Rydberg blockade on a king's graph with vacancies (16 atoms), at detuning Δ = 1

16 atoms sit on a square grid of spacing 1 (dots are empty):
  .  1  2  3  4
  5  6  7  8  9
 10  . 11 12 13
 14  . 15 16  .
A radius of 1.6 blockades 37 pairs. No such pair may be doubly excited. In units of half the Rabi frequency, H = −Σ σˣᵢ − Δk on the allowed configurations, where k counts excited atoms and Δ = 1. Bound the lowest energy E₀.

Bounds, including those on Hψ/ψ, ⟨k⟩ and the cliques' levels, are rounded outwards (lower ones down, upper ones up). Widths come from the printed bounds.

Keeping the blockade only inside the cliques {1,2,6,7}, {3,4,8,9}, {5}, {10,14}, {11,12,15,16}, {13} enlarges the space, which can only lower the energy. Each clique is then a superatom whose drive grows as √size, with lowest level −(1 + √(1 + 4×4))/2 > −2.562, −(1 + √(1 + 4×2))/2 = −2 and −(1 + √(1 + 4×1))/2 > −1.619, so E₀ ≥ −3×2.562 − 2 − 2×1.619 = −12.924.

Off-diagonal elements are ≤ 0, so E₀ ≥ min Hψ/ψ for any ψ > 0 (Barta). The N(k) configurations with k excitations leave at most F(k) atoms free to be excited. Take ψ = 0.8ᵏ. Then Hψ/ψ (last column) is lowest for an excited set that leaves the most free:
k | N | such a set | its free atoms | F | −k/0.8 − k − 0.8F ≥
0 | 1 | {} | {1…16} | 16 | −12.8
1 | 16 | {14} | {1…9,11,12,13,15,16} | 14 | −13.45
2 | 83 | {5,14} | {2,3,4,7,8,9,11,12,13,15,16} | 11 | −13.3
3 | 174 | {2,5,14} | {4,9,11,12,13,15,16} | 7 | −12.35
4 | 145 | {2,4,5,14} | {11,12,13,15,16} | 5 | −13
5 | 39 | {2,4,5,13,14} | {11,15} | 2 | −12.85
6 | 3 | {2,4,5,11,13,14} | {} | 0 | −13.5
So this ψ gives E₀ ≥ −13.50. From above, ψ = 0.85ᵏ weights the rows by N×0.7225ᵏ ≈ 1, 11.6, 43.3, 65.6, 39.5, 7.68, 0.427. The unrounded weights give ⟨k⟩ ≥ 2.921, so E₀ ≤ −(1 + 2/0.85)⟨k⟩ ≤ −9.79.

Now let ψ be any function of k. Barta gives E₀ ≥ −12.87 if every ratio r(k) = ψ(k+1)/ψ(k) has F(k)r(k) ≤ 12.87 − k − k/r(k−1). Rounding each down:
  r(0) = 12.87/16 → 0.804
  r(1) = (12.87 − 1 − 1/0.804)/14 → 0.759
  r(2) = (12.87 − 2 − 2/0.759)/11 → 0.748
  r(3) = (12.87 − 3 − 3/0.748)/7 → 0.837
  r(4) = (12.87 − 4 − 4/0.837)/5 → 0.818
  r(5) = (12.87 − 5 − 5/0.818)/2 → 0.878
and finally 12.87 − 6 − 6/0.878 ≈ 0.036 ≥ 0. This is a tridiagonal eigenproblem with squared off-diagonals (k+1)F(k) = 16, 28, 33, 28, 25, 12. Rayleigh's upper bound replaces F(k) by its mean (k+1)N(k+1)/N(k), giving 16, 2²×83/16 ≈ 20.8, 3²×174/83 ≈ 18.9, 4²×145/174 ≈ 13.3, 5²×39/145 ≈ 6.72, 6²×3/39 ≈ 2.77.

Barta's and Rayleigh's bounds, each optimized separately, with parameters counted after symmetry and widths relative to the 4.6374 that driving provably gains below −6:
  ψ(k), from the two tridiagonal eigenvalues (6 parameters): [−12.8665, −9.8807], 64%
  a factor per excited atom (16 parameters): [−11.8901, −10.5959], 28%
  × a function of k (21 parameters): [−11.4834, −10.6061], 19%
  × a factor per free atom (34 parameters, 0.2 s): [−10.8118, −10.6337], 3.8%
  × pair factors at distance 2 in the blockade graph (67 parameters, 0.6 s): [−10.7436, −10.6352], 2.3%
  eigenvector (all 461 configurations): [−10.6375, −10.6374]

Eigenvectors also give E₀ ≥ −9.762 at Δ = 0.75 and −11.6153 at 1.25. By concavity in Δ, the ground state's ⟨k⟩ lies between 4(10.6374 − 9.762) = 3.5016 and 4(11.6153 − 10.6374) = 3.9116.